A particle on the complete bipartite graph of 2 + 3 sites with three leads

A particle hops with amplitude −1 along the bonds 1–3, 1–4, 1–5, 2–3, 2–4, 2–5, and along semi-infinite chains: one at site 1, one at site 2 and one at site 4. The graph's sites have energies ε, and the chains' sites 0. Is the bottom of the spectrum, E₀, a bound state below the band edge −2?
  (a) ε = (1, 0, 2, 0, 2)
  (b) ε = (1, 1, 1, 0, 0)
  (c) ε = (0, 0, 0, 0, 0)
  (d) ε = (1, 1, 1, 1, −1)

Bounds are rounded outwards (lower ones down, upper ones up). Percentages come from the rounded numbers as printed.

(a) No hopping is positive, so for any positive ψ, H minus the ratios Hψ/ψ is a sum of squares. The least ratio is therefore a lower bound, even if ψ is not normalizable. Let ψ change by a factor x with each step out along a chain, where the ratio is then −x − 1/x. With x = 7/12 and ψ = (17, 26, 10, 25, 10), Hψ on the graph is
  17 − 10 − 25 − 10 − 119/12 = −455/12, −10 − 25 − 10 − 91/6 = −361/6, 20 − 17 − 26 = −23, −17 − 26 − 175/12 = −691/12, 20 − 17 − 26 = −23
The least ratio is −361/156 there and −193/84 outside, so E₀ ≥ −361/156 ≥ −2.3142.

For an upper bound, take x = 3/5 and ψ = (5, 8, 3, 8, 3). A chain at site i has the amplitudes ψᵢx, ψᵢx², …, which add ψᵢ²x²/(1 − x²) to the squared norm and −2ψᵢ²x/(1 − x²) to the energy. Over the chains Σψᵢ² = 153, so ⟨H⟩ = [−2(15 + 40 + 15 + 24 + 64 + 24) + 25 + 18 + 18 − 153·(15/8)]/[171 + 153·(9/16)] = −3146/1371 ≤ −2.2946. As that is below −2, the particle binds.

Hence −2.3142 ≤ E₀ ≤ −2.2946, a gap of 6.7% of the trial state's binding energy (2.2946 − 2 = 0.2946). Numerically (uncertified) E₀ ≈ −2.2962, so the lower bound has 92% of the slack.

(b) With x = 3/5 and ψ = (16, 16, 10, 19, 14), Hψ is
  16 − 10 − 19 − 14 − 48/5 = −183/5, 16 − 10 − 19 − 14 − 48/5 = −183/5, 10 − 16 − 16 = −22, −16 − 16 − 57/5 = −217/5, −16 − 16 = −32
The least ratio is −183/80 there and −34/15 outside, so E₀ ≥ −2.2875.

For an upper bound, take x = 3/5 and ψ = (7, 7, 4, 8, 6). Over the chains Σψᵢ² = 162, so ⟨H⟩ = [−2(28 + 56 + 42 + 28 + 56 + 42) + 49 + 49 + 16 − 162·(15/8)]/[214 + 162·(9/16)] = −5550/2441 ≤ −2.2736. As that is below −2, the particle binds.

Hence −2.2875 ≤ E₀ ≤ −2.2736, a gap of 5.1% of the trial state's binding energy (2.2736 − 2 = 0.2736). Numerically E₀ ≈ −2.2753, so the lower bound has 88% of the slack.

(c) With x = 3/7 and ψ = (22, 22, 16, 19, 16), Hψ is
  −16 − 19 − 16 − 66/7 = −423/7, −16 − 19 − 16 − 66/7 = −423/7, −22 − 22 = −44, −22 − 22 − 57/7 = −365/7, −22 − 22 = −44
The least ratio is −11/4 there and −58/21 outside, so E₀ ≥ −58/21 ≥ −2.7620.

For an upper bound, take x = 3/7 and ψ = (7, 7, 5, 6, 5). Over the chains Σψᵢ² = 134, so ⟨H⟩ = [−2(35 + 42 + 35 + 35 + 42 + 35) − 134·(21/20)]/[184 + 134·(9/40)] ≤ −2.7490. As that is below −2, the particle binds.

Hence −2.7620 ≤ E₀ ≤ −2.7490, a gap of 1.7% of the trial state's binding energy (2.749 − 2 = 0.749). Numerically E₀ ≈ −2.7493, so the lower bound has 98% of the slack.

(d) With x = 5/9 and ψ = (15, 15, 9, 11, 22), Hψ is
  15 − 9 − 11 − 22 − 25/3 = −106/3, 15 − 9 − 11 − 22 − 25/3 = −106/3, 9 − 15 − 15 = −21, 11 − 15 − 15 − 55/9 = −226/9, −22 − 15 − 15 = −52
The least ratio is −26/11 there and −106/45 outside, so E₀ ≥ −26/11 ≥ −2.3637.

For an upper bound, take x = 4/7 and ψ = (6, 6, 4, 4, 9). Over the chains Σψᵢ² = 88, so ⟨H⟩ = [−2(24 + 24 + 54 + 24 + 24 + 54) + 36 + 36 + 16 + 16 − 81 − 88·(56/33)]/[185 + 88·(16/33)] = −1603/683 ≤ −2.3469. As that is below −2, the particle binds.

Hence −2.3637 ≤ E₀ ≤ −2.3469, a gap of 4.8% of the trial state's binding energy (2.3469 − 2 = 0.3469). Numerically E₀ ≈ −2.3509, so the lower bound has 76% of the slack.